Order of two Bloch levels at Γ in a base-centred orthorhombic lattice with space group Cmce

A particle in the infinite continuum has H = −∇² + V, with

V = 0.6 C₁ − 0.6 C₂
C₁ = cos x cos y cos z
C₂ = cos x sin y sin 2z

The coordinates are the phases bᵢ·r of the conventional cell's reciprocal basis, so ∇² = ∂x² + 1.5∂y² + 0.5∂z², with energies in units of ħ²b₁²/2m. Reciprocal vectors G = (h, j, l) have integer entries with h + j even, and |G|² = h² + 1.5j² + 0.5l².

At Bloch vector k = (0, 0, 0), sector A is even under (x, y, z) → (−x, y, z), and odd under (−x + π, y, −z + π) and (x + π, −y, z + π). Sector B is even under (−x, y, z) and (x + π, y, −z + π), and odd under (−x + π, −y, z + π). Bound their lowest levels, E_A and E_B, and Δ = E_B − E_A.

Bounds are rounded outwards (lower ones down, upper ones up), and each term in a sum's upper bound is rounded up. Percentages and bounds on Δ come from the printed numbers.

Term by term V ≥ −(0.6×1 + 0.6×1) = −1.2, and subdividing the cell proves V ≥ v = −0.751.

Sector A has symmetrized waves of kinetic energy 0.5, 2.5, 3, …, of which five are needed.

function | kinetic energy t | mean square
f₁ = cos z | 0.5 | 1/2
f₂ = cos x cos y | 2.5 | 1/4
f₃ = cos x sin y sin z | 3 | 1/8
f₄ = cos x cos y cos 2z | 4.5 | 1/8
f₅ = cos x sin y sin 3z | 7 | 1/8

C₁f₁ = (1/2) f₂ + (1/2) f₄
C₂f₁ = (1/2) f₃ + (1/2) f₅
Vf₁ = 0.3 f₂ − 0.3 f₃ + 0.3 f₄ − 0.3 f₅

So f₁ has energy θ = 0.5, and squared couplings (after normalization) w₂ = 0.3²/2 = 0.045, w₃ = 0.3²/4 = 0.0225, w₄ = 0.3²/4 = 0.0225 and w₅ = 0.3²/4 = 0.0225. Orthogonal to f₁, H ≥ t + v ≥ 2.5 − 0.751 = 1.749. By the Schur complement, any E below 1.749 with Σ w/(t + v − E) ≤ θ − E is a lower bound. At E = 0.442 the sum is 0.045/1.307 + 0.0225/1.807 + 0.0225/3.307 + 0.0225/5.807 ≤ 0.0345 + 0.0125 + 0.0069 + 0.0039 = 0.0578, and θ − E = 0.058, so E_A ≥ 0.442. Temple's inequality, with variance Σw = 0.1125 and the second level at least 1.749, gives 0.5 − 0.1125/1.249 ≥ 0.409. V averages 0 in f₂, so f₁ + u f₂ has energy (0.5 + 0.3 u + 1.25 u²)/(1 + 0.5 u²), and u = −0.15 gives E_A ≤ 0.478.

Sector B starts at t = 0.5, 3, 4.5, …, of which four are needed.

function | t | mean square
g₁ = sin z | 0.5 | 1/2
g₂ = cos x sin y cos z | 3 | 1/8
g₃ = cos x cos y sin 2z | 4.5 | 1/8
g₄ = cos x sin y cos 3z | 7 | 1/8

C₁g₁ = (1/2) g₃
C₂g₁ = (1/2) g₂ − (1/2) g₄
Vg₁ = −0.3 g₂ + 0.3 g₃ + 0.3 g₄

Here θ = 0.5, and w₂ = 0.3²/4 = 0.0225, w₃ = 0.3²/4 = 0.0225 and w₄ = 0.3²/4 = 0.0225. E must stay below 3 − 0.751 = 2.249. At E = 0.476 the sum is 0.0225/1.773 + 0.0225/3.273 + 0.0225/5.773 ≤ 0.0127 + 0.0069 + 0.0039 = 0.0235, and θ − E = 0.024, so E_B ≥ 0.476. Temple's inequality, with variance Σw = 0.0675, gives 0.5 − 0.0675/1.749 ≥ 0.461. V averages 0 in g₂, so g₁ + u g₂ has energy (0.5 − 0.15 u + 0.75 u²)/(1 + 0.25 u²), and u = 0.12 gives E_B ≤ 0.492.

So far −0.002 ≤ Δ ≤ 0.05, which leaves the order open. Now let P project on a sector's n functions of least kinetic energy, listed above or not. Ritz's upper bound ignores the rest. Schur's lower bound keeps the couplings to them, but lowers V to −0.751 among them. Aronszajn's lowers W = V + 0.751 ≥ 0 to WP(PWP)⁻¹PW, and also bounds the second level, which Temple's inequality needs.

sector | n | Ritz (upper) | Schur | Aronszajn | Temple | (upper − best lower)/splitting | time
A | 1 | 0.500 | 0.442 | 0.446 | 0.415 | 244% | 5 ms
A | 3 | 0.469 | 0.458 | 0.458 | 0.446 | 50% | 5 ms
A | 7 | 0.4633 | 0.4592 | 0.4593 | 0.4518 | 18% | 6 ms
A | 16 | 0.459735 | 0.459723 | 0.459723 | 0.459664 | 0.054% | 6 ms
A | 37 | 0.45972437 | 0.45972435 | 0.45972435 | 0.45972428 | 9.0×10⁻⁵% | 9 ms
B | 1 | 0.500 | 0.476 | 0.477 | 0.462 | 104% | 6 ms
B | 5 | 0.4854 | 0.4813 | 0.4814 | 0.4760 | 18% | 5 ms
B | 11 | 0.4818506 | 0.4818410 | 0.4818411 | 0.4818025 | 0.043% | 6 ms
B | 26 | 0.4818433 | 0.4818415 | 0.4818415 | 0.4818312 | 0.0081% | 7 ms
B | 58 | 0.48184162 | 0.48184161 | 0.48184161 | 0.48184161 | 4.5×10⁻⁵% | 11 ms

Hence 0.02211724 ≤ Δ ≤ 0.02211727, and A is lower. Among all the levels at this k (uncertified), E_A is band 2 and E_B is band 3.

First-order perturbation theory gives Δ = 0, missing the splitting. Second order gives 0.5 − 0.045/2 − 0.0225/2.5 − 0.0225/4 − 0.0225/6.5 ≈ 0.459413 for A, which is provably too low, by about 1.4% of |Δ|. For B it gives 0.5 − 0.0225/2.5 − 0.0225/4 − 0.0225/6.5 ≈ 0.481913, which is provably too high, by about 0.32% of |Δ|.

Against E_B ≈ 0.481841616 (from a more precise calculation), at n = 11 the Ritz value, 0.481850508, is 0.000008892 too high and the Schur bound, 0.481841087, is 0.000000529 too low. The omitted part of the state has mean kinetic energy 13 and mean potential −0.04 (uncertified), where the bound assumes −0.751. Giving every omitted function the least of their kinetic energies, 10.5, makes the Schur bound 0.481837637, which multiplies its error by 7.5. Using the floor −1.2 instead makes the Schur bound 0.481840724, which multiplies its error by 1.7.